At which order in the interaction does each density-matrix bound fail? PtH₆²⁻, (12e, 9o)

The model geometry is Oh, with these bond lengths in Å: each Pt–H 1.63. H is the Coulomb Hamiltonian of 12 electrons in the 9 active orbitals of a ¹Ag CASSCF/def2-SVP (core potential on Pt) solution, with 7 inner orbitals (1 ag, 2 b₁u, 2 b₂u, 2 b₃u) kept full. The orbitals listed are the canonical Hartree–Fock orbitals of this H. This finite model is defined by its integrals in double precision, and its lower bounds say nothing about the continuum.

Orbitals (D2h labels; main atomic weights; outer means beyond the valence shells):
1 (ag): σ(Pt–H); H 1s 79%, Pt 6s 19%
2 (ag): σ(Pt–H3, Pt–H6); Pt 5d 64%, H3/H6 1s 24%
3 (ag): σ(Pt–H); Pt 5d 64%, H1/H4 1s 19%
4 (b₁g), 5 (b₂g), 6 (b₃g): Pt 5d
7 (ag): σ*(Pt–H2, Pt–H5); H2/H5 1s 41%, Pt 5d 35%
8 (ag): σ*(Pt–H); Pt 5d 35%, H1/H4 1s 34%
9 (ag): partly outer Pt s

The determinant Φ with occupations |222222000⟩ lies at −121.6523 hartree. E is H's lowest singlet eigenvalue, in millihartree (mEh) from there, and −E will be called the correlation energy. Now let F be Φ's Fock operator and H(λ) = F + λ(H − F), with integrals again in double precision. E(λ) is its lowest singlet eigenvalue minus ⟨Φ|H(λ)|Φ⟩. How do the lower bounds on E(λ)/λ² depend on λ?

Energy bounds are rounded outwards (lower ones down, upper ones up). The gaps and percentages that follow come from the printed numbers.

⟨H⟩ is linear in the one- and two-electron density matrices (the moments), so its minimum under conditions that every state obeys is a lower bound, here certified in interval arithmetic. The minimizing moments are called the optimum. With annihilators a, occupations n = a†a and their total N, ⟨B†B⟩ ≥ 0 for any linear combination B of monomials aa (D), a†a† (Q) or a†a (G). For aaa (T1) or a†aa (T2), the three-electron terms cancel in ⟨B†B + BB†⟩ ≥ 0. The moments are spin-invariant, and obey the sum rules ⟨X(N − 12)⟩ = ⟨XS_z⟩ = 0 for X = 1 or a†a.

The orbital energies are −207, −145, −145, −63, −63, −63, 665, 665, 1024 mEh. As λ → 0, E/λ² tends to the MP2 energy. In it, moving electrons i,j → a,b gives −c(x² + y² − xy)/Δ, with the repulsion integrals x = (i,a|j,b) and y = (i,b|j,a), the rise Δ in orbital energies, and c = 1, 2 or 4 orderings of the indices. The largest terms are:
2,3 → 7,8: (2,7|3,8) = 15 and (2,8|3,7) = −39, so −4×(15² + 39² + 15×39)/1620 = −5.8
2,2 → 8,8: (2,8|2,8) = 66, so −66²/1620 = −2.7
3,3 → 7,7: (3,7|3,7) = 66, so −66²/1620 = −2.7
1,2 → 8,9: (1,8|2,9) = −7 and (1,9|2,8) = −38, so −4×(7² + 38² − 7×38)/2041 = −2.4
1,3 → 7,9: (1,7|3,9) = 7 and (1,9|3,7) = 38, so −4×(7² + 38² − 7×38)/2041 = −2.4
2,2 → 7,8: (2,7|2,8) = 39, so −2×39²/1620 = −1.9
2,3 → 7,7: (2,7|3,7) = −39, so −2×39²/1620 = −1.9
From unrounded integrals, all terms add up to −31.90 (uncertified).

Bounds on E/λ², from above by the numerically exact full-CI state Ψ, with each gap as a share of that correlation energy. Pauli caps each spin orbital at one electron, and – was not solved. At λ = 2, the lowest state is no longer one that resembles Φ.
λ | weight of Φ | upper | D+Pauli | DQ | DG | DQG | DQG+T1 | DQG+T1+T2
1/32 | 0.99998 | −32.069 | −68962 (214943%) | −129.4 (304%) | −35.49 (11%) | −32.732 (2.1%) | −32.505 (1.4%) | –
1/16 | 0.99993 | −32.244 | −34715 (107563%) | −130.5 (305%) | −35.72 (11%) | −32.916 (2.1%) | −32.687 (1.4%) | –
1/8 | 0.9997 | −32.6022 | −17600 (53884%) | −132.6 (307%) | −36.19 (11%) | −33.295 (2.1%) | −33.066 (1.4%) | −32.6025 (0.00092%)
1/4 | 0.9987 | −33.3542 | −9059 (27060%) | −137.1 (311%) | −37.22 (12%) | −34.109 (2.3%) | −33.876 (1.6%) | −33.3558 (0.0048%)
1/2 | 0.9944 | −35.0272 | −4818 (13655%) | −147.1 (320%) | −39.67 (13%) | −35.981 (2.7%) | −35.739 (2.0%) | −35.0380 (0.031%)
1 | 0.971 | −39.3548 | −2944 (7381%) | −171.9 (337%) | −47.42 (20%) | −41.177 (4.6%) | −40.894 (3.9%) | −39.4520 (0.25%)
2 | 0.000 | −114.68 | −2232 (1846%) | −329 (187%) | −162.1 (41%) | −131.44 (15%) | −130.03 (13%) | −120.58 (5.1%)
−1/2 | 0.9961 | −29.4495 | −9415 (31870%) | −113.9 (287%) | −32.45 (10%) | −30.118 (2.3%) | −29.894 (1.5%) | −29.4534 (0.013%)
−1 | 0.986 | −27.4426 | −5181 (18779%) | −102.6 (274%) | −30.28 (10%) | −28.220 (2.8%) | −28.013 (2.1%) | −27.4619 (0.070%)
seconds at λ = 1 | – | – | 0.1 | 0.2 | 0.3 | 0.3 | 0.7 | 5.5

If a gap in E goes as λᵖ, then doubling λ multiplies the gap in E/λ² by 2ᵖ⁻².
conditions | λ | p
D+Pauli | 1/32 to 1/16 | 2 + log₂(34682.756/68929.931) = 1.0
DQ | 1/32 to 1/16 | 2 + log₂(98.256/97.331) = 2.0
DG | 1/32 to 1/16 | 2 + log₂(3.476/3.421) = 2.0
DQG | 1/32 to 1/16 | 2 + log₂(0.672/0.663) = 2.0
DQG+T1 | 1/32 to 1/16 | 2 + log₂(0.443/0.436) = 2.0
DQG+T1+T2 | 1/4 to 1/2 | 2 + log₂(0.0108/0.0016) = 4.8
To judge by these couplings: D+Pauli fails already at first order; DQ, DG, DQG and DQG+T1 get the second-order (MP2) term wrong; DQG+T1+T2 has an error that falls much faster than λ².

An eigenvalue is the least value of a condition's mean square over B with coefficients of norm 1. These are uncertified, like the moments below (– if above −10⁻⁵).
λ | 1/8 | 1/4 | 1/2 | 1 | 2 | −1/2 | −1
G at the DQ optimum | −0.0081 | −0.034 | −0.14 | −0.55 | −1.8 | −0.087 | −0.24
T1 at the DQG optimum | −0.00001 | −0.00003 | −0.00022 | −0.0013 | −0.036 | −0.00020 | −0.00055
T2 at the DQG optimum | −0.00002 | −0.00005 | −0.00033 | −0.0021 | −0.12 | −0.00027 | −0.00069

At λ = 1/4, the DQ optimum violates G, for example on orbitals 7 [σ*(Pt–H2, Pt–H5)] and 9 [partly outer Pt s]. Take B₁ = a†₉↑a₇↓ and B₂ = a†₇↑a₉↓.
rounded mean of | Ψ | DQ
B₁†B₁ = n₇↓(1−n₉↑) = n₇↓ − n₇↓n₉↑ | 0.0005 | 0.0003
B₂†B₂ = (1−n₇↑)n₉↓ = n₉↓ − n₇↑n₉↓ | 0.0001 | 0.0003
B₁†B₂ = a†₇↓a₉↑a†₇↑a₉↓ = −a†₇↑a†₇↓a₉↓a₉↑ | −0.0001 | −0.0009
In the last column the cross term's size exceeds the Cauchy–Schwarz limit √(0.0003×0.0003) = 0.0003. For B = B₁ + B₂, ⟨B†B⟩ = 0.0003 + 0.0003 − 2×0.0009 = −0.0012, against 0.0004 in Ψ.

At λ = 1/4, the DQG optimum violates T2, for example on orbitals 1 [σ(Pt–H)] and 9 [partly outer Pt s]. For B = a†₉↓a₉↑a₁↑ (braces are anticommutators), {B†, B} = n₁↑n₉↑(1−n₉↓) + (1−n₁↑)(1−n₉↑)n₉↓ = n₉↓ + n₁↑n₉↑ − n₁↑n₉↓ − n₉↑n₉↓ has the mean 0.000019 in Ψ, but −0.000004 in that optimum.

At λ = 2, the DQ optimum violates G, for example on orbitals 4 [Pt 5d], 8 [σ*(Pt–H)] and 9 [partly outer Pt s]. Take B₁ = a†₉↑a₄↓ and B₂ = a†₈↑a₄↓.
rounded mean of | Ψ | DQ
B₁†B₁ = n₄↓(1−n₉↑) = n₄↓ − n₄↓n₉↑ | 0.948 | 0.029
B₂†B₂ = n₄↓(1−n₈↑) = n₄↓ − n₄↓n₈↑ | 0.390 | −0.108
B₁†B₂ = −n₄↓a†₈↑a₉↑ | −0.002 | −0.383
The last column's −0.108 for B₂ is already impossible, and the cross term makes it worse. For B = B₁ + B₂, ⟨B†B⟩ = 0.029 − 0.108 − 2×0.383 = −0.845, against 1.334 in Ψ.

At λ = 2, the DQG optimum violates T1, for example on orbitals 1 [σ(Pt–H)], 4, 5, 6 [Pt 5d] and 9 [partly outer Pt s]. Take B₁ = a₆↓a₆↑a₁↑, B₂ = a₄↓a₄↑a₁↑, B₃ = a₅↓a₅↑a₁↑ and B₄ = a₉↓a₉↑a₁↑.
rounded mean of | Ψ | DQG
{B₁†, B₁} = n₁↑n₆↑n₆↓ + (1−n₁↑)(1−n₆↑)(1−n₆↓) = 1 − n₁↑ − n₆↑ − n₆↓ + n₁↑n₆↑ + n₁↑n₆↓ + n₆↑n₆↓ | 0.0379 | 0.2412
{B₂†, B₂} = n₁↑n₄↑n₄↓ + (1−n₁↑)(1−n₄↑)(1−n₄↓) | 0.9295 | 0.2412
{B₃†, B₃} = n₁↑n₅↑n₅↓ + (1−n₁↑)(1−n₅↑)(1−n₅↓) | 0.0379 | 0.2412
{B₄†, B₄} = n₁↑n₉↑n₉↓ + (1−n₁↑)(1−n₉↑)(1−n₉↓) | 0.0065 | 0.0069
{B₁†, B₂} = [n₁↑ + (1−n₁↑)]a†₆↑a†₆↓a₄↓a₄↑ = a†₆↑a†₆↓a₄↓a₄↑ | 0.0000 | −0.0013
{B₁†, B₃} = [n₁↑ + (1−n₁↑)]a†₆↑a†₆↓a₅↓a₅↑ = a†₆↑a†₆↓a₅↓a₅↑ | −0.0036 | −0.0013
{B₁†, B₄} = [n₁↑ + (1−n₁↑)]a†₆↑a†₆↓a₉↓a₉↑ = a†₆↑a†₆↓a₉↓a₉↑ | −0.0008 | −0.0276
{B₂†, B₃} = [n₁↑ + (1−n₁↑)]a†₄↑a†₄↓a₅↓a₅↑ = a†₄↑a†₄↓a₅↓a₅↑ | 0.0000 | −0.0013
{B₂†, B₄} = [n₁↑ + (1−n₁↑)]a†₄↑a†₄↓a₉↓a₉↑ = a†₄↑a†₄↓a₉↓a₉↑ | −0.0565 | −0.0276
{B₃†, B₄} = [n₁↑ + (1−n₁↑)]a†₅↑a†₅↓a₉↓a₉↑ = a†₅↑a†₅↓a₉↓a₉↑ | −0.0008 | −0.0276
For B = B₁ + B₂ + B₃ + 7B₄, the last column gives ⟨B†B + BB†⟩ = 0.2412 + 0.2412 + 0.2412 + 49×0.0069 − 2×0.0013 − 2×0.0013 − 14×0.0276 − 2×0.0013 − 14×0.0276 − 14×0.0276 = −0.1053, against 0.5032 in Ψ.

At λ = −1, the DG optimum violates Q, for example on orbitals 2 [σ(Pt–H3, Pt–H6)], 3 [σ(Pt–H)], 7 [σ*(Pt–H2, Pt–H5)] and 8 [σ*(Pt–H)]. Take B₁ = a†₇↑a†₇↓, B₂ = a†₈↑a†₈↓, B₃ = a†₂↑a†₂↓ and B₄ = a†₃↑a†₃↓.
rounded mean of | Ψ | DG
B₁†B₁ = (1−n₇↑)(1−n₇↓) = 1 − n₇↑ − n₇↓ + n₇↑n₇↓ | 0.9911 | 0.9914
B₂†B₂ = (1−n₈↑)(1−n₈↓) = 1 − n₈↑ − n₈↓ + n₈↑n₈↓ | 0.9911 | 0.9914
B₃†B₃ = (1−n₂↑)(1−n₂↓) = 1 − n₂↑ − n₂↓ + n₂↑n₂↓ | 0.0023 | 0.0021
B₄†B₄ = (1−n₃↑)(1−n₃↓) = 1 − n₃↑ − n₃↓ + n₃↑n₃↓ | 0.0023 | 0.0021
B₁†B₂ = a₇↓a₇↑a†₈↑a†₈↓ = a†₈↑a†₈↓a₇↓a₇↑ | 0.0007 | 0.0017
B₁†B₃ = a₇↓a₇↑a†₂↑a†₂↓ = a†₂↑a†₂↓a₇↓a₇↑ | 0.0206 | 0.0240
B₁†B₄ = a₇↓a₇↑a†₃↑a†₃↓ = a†₃↑a†₃↓a₇↓a₇↑ | 0.0325 | 0.0361
B₂†B₃ = a₈↓a₈↑a†₂↑a†₂↓ = a†₂↑a†₂↓a₈↓a₈↑ | 0.0325 | 0.0361
B₂†B₄ = a₈↓a₈↑a†₃↑a†₃↓ = a†₃↑a†₃↓a₈↓a₈↑ | 0.0206 | 0.0240
B₃†B₄ = a₂↓a₂↑a†₃↑a†₃↓ = a†₃↑a†₃↓a₂↓a₂↑ | 0.0006 | −0.0003
For B = B₁ + B₂ − 12B₃ − 12B₄, the last column gives ⟨B†B⟩ = 0.9914 + 0.9914 + 144×0.0021 + 144×0.0021 + 2×0.0017 − 24×0.0240 − 24×0.0361 − 24×0.0361 − 24×0.0240 − 288×0.0003 = −0.3802, against 0.2700 in Ψ.

The DQ gap is 16 times the DG gap with repulsion (λ = 1), and 26 times it with attraction (λ = −1).